A sum of squares for two coupled anharmonic coordinates

(a) A particle in two dimensions has H = −∇² + V with V = 2x⁴ + x³y/2 + y⁴/2 + x²/4 + xy/2 (ħ²/2m = 1). E₀ is its lowest energy. Enclose E₀ between a sum of squares and a Gaussian.
(b) As in (a), with V = 2x⁴ + x³y/2 + y⁴ + x²/4 + xy/2.
(c) As in (a), with V = 2x⁴ + x³y/2 + 2y⁴ + x²/4 + xy/2.

Bounds are rounded outwards (lower ones down, upper ones up). Gaps and percentages come from the rounded numbers as printed.

(a) For any real vector field W, H = ΣAᵢ†Aᵢ + U with Aᵢ = ∂ᵢ + Wᵢ and U = V + div W − |W|². So E₀ ≥ min U.

W = (x, y) has div W = 2 and |W|² = x² + y², so
  U = 2x⁴ + x³y/2 + y⁴/2 − 3x²/4 + xy/2 − y² + 2
    = 2(x² + xy/8 − y²/8 − 3/16)² + (15/32)(xy/15 + y² − 7/6)² + (7/15)(xy + 5/7)² + 59/56
and E₀ ≥ 59/56 > 1.05.

W = (x, y/2) has div W = 3/2 and |W|² = x² + y²/4, so
  U = 2x⁴ + x³y/2 + y⁴/2 − 3x²/4 + xy/2 − y²/4 + 3/2
    = 2(x² + xy/8 − y²/4 − 3/16)² + (3/8)(xy/6 + y² − 7/12)² + (23/24)(xy + 8/23)² + 873/736
and E₀ ≥ 873/736 > 1.18.

W = (4x/3 + y/6, x/6 + 2y/3) has div W = 2 and |W|² = 65x²/36 + 2xy/3 + 17y²/36, so
  U = 2x⁴ + x³y/2 + y⁴/2 − 14x²/9 − xy/6 − 17y²/36 + 2
    = 2(x² + xy/8 − y²/16 − 7/18)² + (63/128)(2xy/63 + y² − 328/567)² + (55/252)(xy + 52/495)² + 6818/4455
and E₀ ≥ 6818/4455 > 1.53.

Upper bound. Let ψ² be Gaussian with covariance C = [[α, κ], [κ, β]] and mean 0, so that its kinetic energy is tr C⁻¹/4. Here ⟨V⟩ = 6α² + 3ακ/2 + 3β²/2 + α/4 + κ/2. With α = 1/4, β = 1/2 and κ = 0, E₀ ≤ (1 + 1/2) + (3/8 + 3/8 + 1/16) = 37/16 < 2.32.

So 1.53 ≤ E₀ ≤ 2.32, a gap of 35% of the zero-point energy (2.25). Numerically (uncertified) E₀ ≈ 2.231. On the same scale the lower bounds 1.05, 1.18 and 1.53 miss it by 52%, 47% and 31%, and the upper by 4.0%.

(b) W = (x, y) has div W = 2 and |W|² = x² + y², so
  U = 2x⁴ + x³y/2 + y⁴ − 3x²/4 + xy/2 − y² + 2
    = 2(x² + xy/8 − y²/4 − 3/16)² + (7/8)(xy/14 + y² − 19/28)² + (27/28)(xy + 19/54)² + 38/27
and E₀ ≥ 38/27 > 1.40.

W = (4x/3 + y/6, x/6 + y) has div W = 7/3 and |W|² = 65x²/36 + 7xy/9 + 37y²/36, so
  U = 2x⁴ + x³y/2 + y⁴ − 14x²/9 − 5xy/18 − 37y²/36 + 7/3
    = 2(x² + xy/8 − y²/16 − 7/18)² + (127/128)(2xy/127 + y² − 72/127)² + (111/508)(xy − 50/333)² + 5116/2997
and E₀ ≥ 5116/2997 > 1.70.

Upper bound. Here ⟨V⟩ = 6α² + 3ακ/2 + 3β² + α/4 + κ/2. With α = 3/10, β = 2/5 and κ = −1/25, E₀ ≤ (125/148 + 375/592) + (27/50 − 9/500 + 12/25 + 3/40 − 1/50) < 2.54.

So 1.70 ≤ E₀ ≤ 2.54, a gap of 34% of the zero-point energy (2.46). Numerically (uncertified) E₀ ≈ 2.454. On the same scale the lower bounds 1.40 and 1.70 miss it by 43% and 31%, and the upper by 3.5%.

(c) W = (x, y) has div W = 2 and |W|² = x² + y², so
  U = 2x⁴ + x³y/2 + 2y⁴ − 3x²/4 + xy/2 − y² + 2
    = 2(x² + xy/8 − y²/4 − 3/16)² + (15/8)(xy/30 + y² − 19/60)² + (29/30)(xy + 19/58)² + 95/58
and E₀ ≥ 95/58 > 1.63.

W = (4x/3 + y/6, x/6 + 7y/6) has div W = 5/2 and |W|² = 65x²/36 + 5xy/6 + 25y²/18, so
  U = 2x⁴ + x³y/2 + 2y⁴ − 14x²/9 − xy/3 − 25y²/18 + 5/2
    = 2(x² + xy/8 − y²/8 − 7/18)² + (63/32)(xy/63 + y² − 76/189)² + (59/126)(xy − 43/354)² + 71581/38232
and E₀ ≥ 71581/38232 > 1.87.

Upper bound. Here ⟨V⟩ = 6α² + 3ακ/2 + 6β² + α/4 + κ/2. With α = 1/4, β = 1/4 and κ = 0, E₀ ≤ (1 + 1) + (3/8 + 3/8 + 1/16) = 45/16 < 2.82.

So 1.87 ≤ E₀ ≤ 2.82, a gap of 35% of the zero-point energy (2.74). Numerically (uncertified) E₀ ≈ 2.734. On the same scale the lower bounds 1.63 and 1.87 miss it by 40% and 32%, and the upper by 3.1%.